Smearing bounds for a quantum plasma of four species

Point charges Z fill space on a rigid background of charge density −3/(4πr_s³), with Coulomb forces, in Hartree units. We bound the ground-state energy per particle, ε, at r_s = 0.04, 0.4, 1 and 8.

Species | Fixed share | Z | Mass | Statistics
A | 0.1 | 1 | 1 | Bose
B | 0.4 | 2 | 2 | Fermi, four flavours
C | 0.1 | 3 | 3 | Fermi, four flavours
D | 0.4 | 5 | 4 | Fermi, one flavour

Bounds are rounded outwards (lower ones down, upper ones up) unless marked ≈, and each species' trial energy is rounded up. Gaps come from the printed numbers.

Following Lieb and Narnhofer, smear each charge over a radius R, with a share Q(y) of it within yR. By Newton's theorem that lowers the repulsion, and with the self-energies Z²α/R added the electrostatic energy is positive. Here α = (1 + ∫₀¹Q²/y² dy)/2. The background costs ZβR²/(2r_s³) more, with β = ∫₀¹y² dQ. The best R = r_s∛(Zα/β) bounds the potential energy by −cZ^(5/3)/r_s, where c = (3/2)∛(α²β).

(a) The density ∝ y³(1 − y) has Q = 7y⁶ − 6y⁷, so Q²/y² = 49y¹⁰ − 84y¹¹ + 36y¹². Then 2α = 1 + 49/11 − 7 + 36/13 = 175/143, and β = 21/4 − 14/3 = 7/12. So ∛(α/β) = 1.016 and c ≤ 0.9034.

(b) The density ∝ y³(1 + y²)(1 − y²) has Q = (5/2)y⁶ − (3/2)y¹⁰, so Q²/y² = (25/4)y¹⁰ − (15/2)y¹⁴ + (9/4)y¹⁸. Then 2α = 1 + 25/44 − 1/2 + 9/76 = 248/209, and β = 15/8 − 5/4 = 5/8. So ∛(α/β) = 0.9828 and c ≤ 0.9056.

(c) The density ∝ y³(1 + 2y²)(1 − y⁴) has Q = (10/9)y⁶ + (5/3)y⁸ − (2/3)y¹⁰ − (10/9)y¹², so Q²/y² = (100/81)y¹⁰ + (100/27)y¹² + (35/27)y¹⁴ − (380/81)y¹⁶ − (88/27)y¹⁸ + (40/27)y²⁰ + (100/81)y²². Then 2α = 1 + 100/891 + 100/351 + 7/81 − 380/1377 − 88/513 + 40/567 + 100/1863 = 698892448/602350749, and β = 5/6 + 4/3 − 5/9 − 20/21 = 83/126. So ∛(α/β) = 0.9585 and c ≤ 0.9079.

The uniform ball has α = β = 3/5 and c = 9/10, the best of these. Here ⟨Z^(5/3)⟩ = 0.1 + 0.4 × 3.1748 + 0.1 × 6.2403 + 0.4 × 14.620 = 7.8420, which one radius for all would raise to ∛(⟨Z²⟩²⟨Z⟩) = ∛(12.6² × 3.2) = 7.9793. Ideal Fermi seas bound the kinetic energy by (0.4 × 0.087009 + 0.1 × 0.023020 + 0.4 × 0.10962)/r_s² ≈ 0.080954/r_s². From above, fermions take the best of a Fermi sea, a polarized one and a polarized determinant of Gaussians on a bcc lattice while bosons take a Bogoliubov state or a bcc crystal of Gaussians. The species are either mixed but independent, or apart in neutral domains, and the table has each one's energy per particle.

r_s | 0.04 | 0.4 | 1 | 8
ε ≥, uniform balls of one radius | −129.0 | −17.45 | −7.101 | −0.8965
ε ≥, (a) | −126.6 | −17.21 | −7.004 | −0.8843
ε ≥, (b) | −127.0 | −17.25 | −7.021 | −0.8865
ε ≥, (c) | −127.4 | −17.30 | −7.039 | −0.8888
ε ≥, uniform balls with R ∝ ∛Z | −125.9 | −17.14 | −6.977 | −0.8810
A mixed | −1.6 (Bogoliubov) | −0.23 (Bogoliubov) | −0.102 (Bogoliubov) | −0.0235 (crystal)
B mixed | 36.2 (sea) | −1.51 (polarized) | −1.046 (crystal) | −0.1908 (crystal)
C mixed | −11.3 (sea) | −4.53 (crystal) | −2.080 (crystal) | −0.2971 (crystal)
D mixed | −114.4 (crystal) | −22.74 (crystal) | −9.872 (crystal) | −1.3412 (crystal)
ε ≤, mixed | −32.5 | −10.17 | −4.585 | −0.6448
A apart | −4.2 (Bogoliubov) | −0.65 (Bogoliubov) | −0.293 (Bogoliubov) | −0.0469 (crystal)
B apart | 108.2 (sea) | −1.51 (sea) | −1.356 (crystal) | −0.2891 (crystal)
C apart | 13.0 (sea) | −8.08 (crystal) | −4.089 (crystal) | −0.6323 (crystal)
D apart | −117.2 (sea) | −26.11 (crystal) | −11.419 (crystal) | −1.5631 (crystal)
ε ≤, apart | −2.7 | −11.92 | −5.548 | −0.8088
best gap/(0.9⟨Z^(5/3)⟩/r_s) | 53% | 30% | 20% | 8.2%